The order of the low levels of LiHeH⁴⁺ (isosceles triangle with apex angle 75°, R = 1.25 bohr)

Two electrons move in the continuum around fixed nuclei: Li and He are each a distance R from H, at an angle of 75°, where R = 1.25. In atomic units Ĥ = h₁ + h₂ + 1/r₁₂, with h = −∇²/2 − 3/r_Li − 1/r_H − 2/r_He. Energies omit the nuclear repulsion, 2/1.25 + 3/1.25 + 6/1.522 ≈ 7.942. The point group is Cs, with Li at (0.66, 0, 0), H at (−0.33, −0.77, 0) and He at (−0.82, 0.38, 0). Levels are numbered 1¹A′, 2¹A′, … in each sector. How much of their order can be proved?

Bounds are rounded outwards (lower ones down, upper ones up). Gaps come from the printed numbers.

The states of h below −1.44 are counted by the eigenvalues above 1 of its Birman–Schwinger kernel. Expanding that in 1518 Sturmians, with a bound on the rest, shows that eigenvalue number 14 is at most 0.953, so there are only 13: 9×a′ + 4×a″. Gaussian orbitals |i⟩ approximate those, and 7×a′ + 3×a″ more allow for correlation. Bounds on their residuals prove h ≥ Σ eᵢ|i⟩⟨i| − 1.44(1 − P), where P projects on all 23. These are the main ones used below, with their radius about the centre of charge, their mean inverse distance from each kind of centre (which shows where they sit) and their e:

orbital | √⟨r²⟩ | ⟨1/r_Li⟩ | ⟨1/r_H⟩ | ⟨1/r_He⟩ | e
1a′ | 0.820 | 2.89 | 0.86 | 0.73 | −6.688
2a′ | 1.07 | 0.93 | 0.93 | 1.96 | −4.720
3a′ | 1.27 | 0.86 | 1.37 | 0.86 | −3.391
1a″ | 1.40 | 0.86 | 0.73 | 0.70 | −2.963
4a′ | 1.9 | 0.84 | 0.58 | 0.54 | −2.474
5a′ | 1.6 | 0.89 | 0.63 | 0.89 | −2.419

Without repulsion a configuration has its bare energy, the sum of its e. A state with an electron outside P is only known to lie above −6.688 − 1.44 = −8.128, a ceiling on every bound from these orbitals. Bazley's projection restores part of the repulsion: by Cauchy–Schwarz, 1/r₁₂ is at least the operator that is (Q r₁₂ Q)⁻¹ on a set Q of configurations and 0 elsewhere, so that replacement lowers every level. Here Q holds all 529 products, and the true Ĥ in the same space gives upper bounds (20 s). Each gap is relative to the level's distance below the one-electron ion at −6.686.

level | leading configuration (uncertified) | its bare energy | lower | upper | gap
1¹A′ | (1a′)² 92% | −6.688 − 6.688 = −13.376 | −11.889 | −11.767 | 2.4%
1³A′ | 1a′ 2a′ over 99% | −6.688 − 4.720 = −11.408 | −10.711 | −10.700 | 0.27%
2¹A′ | 1a′ 2a′ 91% | −6.688 − 4.720 = −11.408 | −10.502 | −10.433 | 1.8%
2³A′ | 1a′ 3a′ 98% | −6.688 − 3.391 = −10.079 | −9.352 | −9.336 | 0.60%
3¹A′ | 1a′ 3a′ 95% | −6.688 − 3.391 = −10.079 | −9.262 | −9.223 | 1.5%
1³A″ | 1a′ 1a″ 97% | −6.688 − 2.963 = −9.651 | −8.935 | −8.918 | 0.76%
1¹A″ | 1a′ 1a″ 93% | −6.688 − 2.963 = −9.651 | −8.863 | −8.829 | 1.6%
3³A′ | 1a′ 4a′ 82% | −6.688 − 2.474 = −9.162 | −8.544 | −8.516 | 1.5%
4¹A′ | 1a′ 4a′ 66% | −6.688 − 2.474 = −9.162 | −8.490 | −8.436 | 3.1%
4³A′ | 1a′ 5a′ 83% | −6.688 − 2.419 = −9.107 | −8.443 | −8.400 | 2.5%
5¹A′ | (2a′)² 47% | −4.720 − 4.720 = −9.440 | −8.409 | −8.337 | 4.4%

The same calculation puts every other level at −8.320 or above, so exactly 6·1 + 5·3 = 21 states lie lower, counting each level's spin and spatial degeneracy. The proved order is 1¹A′ < 1³A′ < 2¹A′ < 2³A′ < 3¹A′ < 1³A″ < 1¹A″ < 3³A′ < {4¹A′, 4³A′, 5¹A′}, with chains of overlapping enclosures in braces. Within braces, 4¹A′ lies below 5¹A′.

Separate Temple–Lehmann bounds with correlated Gaussians narrow 1¹A′ to [−11.776604, −11.776500], 1³A′ to [−10.701113, −10.700978], 2¹A′ to [−10.44056, −10.43993] and 1³A″ to [−8.921554, −8.920747].

Where one configuration makes up at least half of both a triplet and a singlet of the same symmetry, the best of these enclosures test Hund's rule. The means are those of the pure configuration in each spin:

configuration | levels | ⟨r₁₂⟩ | ⟨1/r₁₂⟩ | singlet − triplet | lower level
1a′ 2a′ | 1³A′, 2¹A′ | 1.55, 1.39 | 0.721, 0.974 | [0.260418, 0.261183] | triplet
1a′ 3a′ | 2³A′, 3¹A′ | 1.51, 1.39 | 0.768, 0.921 | [0.074, 0.129] | triplet
1a′ 1a″ | 1³A″, 1¹A″ | 1.52, 1.41 | 0.772, 0.915 | [0.057747, 0.092554] | triplet
1a′ 4a′ | 3³A′, 4¹A′ | 1.74, 1.67 | 0.698, 0.842 | [0.026, 0.108] | triplet